Testing second-order perturbation theory for a particle on the 3-sphere

(a) A particle on the unit 3-sphere has H = −∇² + V with V = cos θ − 3 cos²θ (ħ²/2m = 1), where θ is the angle from a pole. E₀ is its lowest energy. Let C be the energy through second order in P = V. First order is too high and the second-order term is negative, which suggests E₀ ≥ C. Prove or refute this.
(b) As in (a), with V = 3 cos θ − 3 cos²θ.

Bounds are rounded outwards (lower ones down, upper ones up), and in the proof C is rounded towards E₀. Gaps and percentages come from the rounded numbers as printed.

(a) The ground state has no node, so work among functions of θ alone. Here ∇²ψ = ψ″ + 2ψ′ cot θ, with weight sin²θ. With c = cos θ ∈ [−1, 1], V = c − 3c².

Without P = c − 3c² the state is φ = 1, at energy 0. Averaging over the normalized measure, ⟨cⁿ⁺²⟩/⟨cⁿ⟩ = (n + 1)/(n + 4) and odd moments vanish, so ⟨c²⟩ = 1/4 and ⟨c⁴⟩ = 1/8. Then the first order is ⟨−3c² + c⟩ = −3/4. The correction gφ solves −∇²g = 3c² − c − 3/4, and matching powers gives g = 3c²/8 − c/3. The second order is
  ⟨g(P + 3/4)⟩ = ⟨−9c⁴/8 + 11c³/8 − 5c²/96 − c/4⟩ = −9/64 − 5/384 = −59/384
so C = −3/4 − 59/384 = −347/384 > −0.9037.

Take ψ = 1 − c/2 + c²/2, so that ψ′ = (1/2 − c) sin θ. Averaging over the normalized measure, ⟨cⁿ⁺²⟩/⟨cⁿ⟩ = (n + 1)/(n + 4) and odd moments vanish, so ⟨c²⟩ = 1/4, ⟨c⁴⟩ = 1/8 and ⟨c⁶⟩ = 5/64. Then
  norm = ⟨c⁴/4 − c³/2 + 5c²/4 − c + 1⟩ = 1/32 + 5/16 + 1 = 43/32
  kinetic = ⟨−c⁴ + c³ + 3c²/4 − c + 1/4⟩ = −1/8 + 3/16 + 1/4 = 5/16
  potential = ⟨−3c⁶/4 + 7c⁵/4 − 17c⁴/4 + 17c³/4 − 4c² + c⟩ = −15/256 − 17/32 − 1 = −407/256
and E₀ ≤ (5/16 − 407/256)/(43/32) = −327/344 < −0.9505. That is less than C, so the claim is false.

A valid lower bound. For real W(θ), integrating ‖ψ′ + Wψ‖² by parts gives H = A†A + U, with A = d/dθ + W and U = V + div W − W², where div W = W′ + 2W cot θ. As A†A ≥ 0, E₀ ≥ inf U, and a number lies under U if the difference can be written with no negative term. With W = (bc + a) sin θ, U = b²c⁴ + 2abc³ + (a² − b² + 4b − 3)c² + (−2ab + 3a + 1)c − a² − b, and inf U is largest near a = −0.417 and b = 0.723. For W = (7c/10 − 2/5) sin θ,
  div W = 14c²/5 − 6c/5 − 7/10 and W² = −49c⁴/100 + 14c³/25 + 33c²/100 − 14c/25 + 4/25
  U = 49c⁴/100 − 14c³/25 − 53c²/100 + 9c/25 − 43/50
  U + 11/10 = (1 − c)[(c + 7/12)²(77/120 − 49c/100) + (29c/1600 + 1871/86400)] ≥ 0
so E₀ ≥ −11/10 = −1.1.

So −1.1000 ≤ E₀ ≤ −0.9505, a gap of 4.9% of the zero-point energy (3.05). Numerically (uncertified) E₀ ≈ −0.95462. On the same scale the lower bound misses it by 4.8%, and the upper by 0.14%. C ≈ −0.90365 lies above the numerical E₀ by 1.7% of that scale.

(b) With c = cos θ ∈ [−1, 1], V = 3c − 3c².

Without P = 3c − 3c² the state is φ = 1, at energy 0. Averaging over the normalized measure, ⟨cⁿ⁺²⟩/⟨cⁿ⟩ = (n + 1)/(n + 4) and odd moments vanish, so ⟨c²⟩ = 1/4 and ⟨c⁴⟩ = 1/8. Then the first order is ⟨−3c² + 3c⟩ = −3/4. The correction gφ solves −∇²g = 3c² − 3c − 3/4, and matching powers gives g = 3c²/8 − c. The second order is
  ⟨g(P + 3/4)⟩ = ⟨−9c⁴/8 + 33c³/8 − 87c²/32 − 3c/4⟩ = −9/64 − 87/128 = −105/128
so C = −3/4 − 105/128 = −201/128 > −1.571.

Take ψ = 1 − 3c/2 + c², so that ψ′ = (3/2 − 2c) sin θ. Averaging over the normalized measure, ⟨cⁿ⁺²⟩/⟨cⁿ⟩ = (n + 1)/(n + 4) and odd moments vanish, so ⟨c²⟩ = 1/4, ⟨c⁴⟩ = 1/8 and ⟨c⁶⟩ = 5/64. Then
  norm = ⟨c⁴ − 3c³ + 17c²/4 − 3c + 1⟩ = 1/8 + 17/16 + 1 = 35/16
  kinetic = ⟨−4c⁴ + 6c³ + 7c²/4 − 6c + 9/4⟩ = −1/2 + 7/16 + 9/4 = 35/16
  potential = ⟨−3c⁶ + 12c⁵ − 87c⁴/4 + 87c³/4 − 12c² + 3c⟩ = −15/64 − 87/32 − 3 = −381/64
and E₀ ≤ (35/16 − 381/64)/(35/16) = −241/140 < −1.721. That is less than C, so the claim is false.

A valid lower bound. With W = (bc + a) sin θ, U = b²c⁴ + 2abc³ + (a² − b² + 4b − 3)c² + (−2ab + 3a + 3)c − a² − b, and inf U is largest near a = −1.05 and b = 0.417. For W = (9c/20 − 21/20) sin θ,
  div W = 9c²/5 − 63c/20 − 9/20 and W² = −81c⁴/400 + 189c³/200 − 9c²/10 − 189c/200 + 441/400
  U = 81c⁴/400 − 189c³/200 − 3c²/10 + 159c/200 − 621/400
  U + 23/12 = (c + 7/12)²[(1 − c)(783/800 − 81c/400) + 39/1280] + (5c/256 + 85/4096) ≥ 0
so E₀ ≥ −23/12 > −1.917.

So −1.917 ≤ E₀ ≤ −1.721, a gap of 4.6% of the zero-point energy (4.25). Numerically (uncertified) E₀ ≈ −1.7522. On the same scale the lower bound misses it by 3.9%, and the upper by 0.73%. C ≈ −1.5703 lies above the numerical E₀ by 4.3% of that scale.